The saturation field of the spin-1 XXZ J₁–J₂ chain

Each site n ∈ ℤ has a spin Sₙ of length 1 (ħ = 1), and

H = H₀ − h Sᶻ_total, with H₀ = Σₙ [SˣₙSˣₙ₊₁ + SʸₙSʸₙ₊₁ + 3 SᶻₙSᶻₙ₊₁ + 2 (SˣₙSˣₙ₊₂ + SʸₙSʸₙ₊₂) + 6 SᶻₙSᶻₙ₊₂].

Bracket h_sat, the least h at which the polarized state is a ground state.

Upper bounds are rounded up, after adding a tiny safety margin.

The polarized state has ⟨H₀⟩ = 3 × 1 + 6 × 1 = 9 per site. A magnon (one spin lowered by a step) of momentum k costs h + T(k), with T(k) = −18 + 2 cos k + 4 cos 2k.

With u = cos k, h + T = h + 8u² + 2u − 22. This is h − 12 at k = 0 and h − 16 at k = π. Over all k, the largest root in h occurs at cos k = −1/8. Below it a magnon lowers the energy, so h_sat ≥ h₁ = 22.125, where h + T = 8(u + 0.125)².

For each spin let ν = s − Sᶻ and β = S⁺/√(2s). Then, summing the quadratic form over sites, H = const + β†(h + T)β + V, with

V = Σₙ [3 νₙνₙ₊₁ + 6 νₙνₙ₊₂ + (h − 18) νₙ(νₙ − 1)/2].

At h = 22.125, with |A|² = A†A, β†(h + T)β = Σₙ [(1/16) |4S⁺ₙ + S⁺ₙ₊₁ + 4S⁺ₙ₊₂|²]. Every part is nonnegative at h₁, so h_sat = h₁ exactly.

For comparison, H is the sum of the translates of

K = (1/2) (Sˣ₁Sˣ₂ + Sʸ₁Sʸ₂ + Sˣ₂Sˣ₃ + Sʸ₂Sʸ₃) + (3/2) (Sᶻ₁Sᶻ₂ + Sᶻ₂Sᶻ₃) + 2 (Sˣ₁Sˣ₃ + Sʸ₁Sʸ₃) + 6 Sᶻ₁Sᶻ₃ − h[(1/3) (Sᶻ₁ + Sᶻ₂ + Sᶻ₃)],

whose polarized state lies below all its states with 1, 2, 3 and 4 magnons beyond h ≈ 28.50000, 24.192, 16.134 and 12.096 respectively (no larger number needs more than the highest of these), so h_sat ≤ 28.50001. Adding to K the best terms that cancel between translates gives 22.12501.

With coupling g on SᶻₙSᶻₙ₊₂, the cluster S₁…S₅ confirms each h₁ as h_sat to 0.00001:

g | h₁ | reached at
1.5 | 13.125 | cos k = −1/8
3 | 16.125 | cos k = −1/8
9 | 28.125 | cos k = −1/8
12 | 34.125 | cos k = −1/8
18 | 46.125 | cos k = −1/8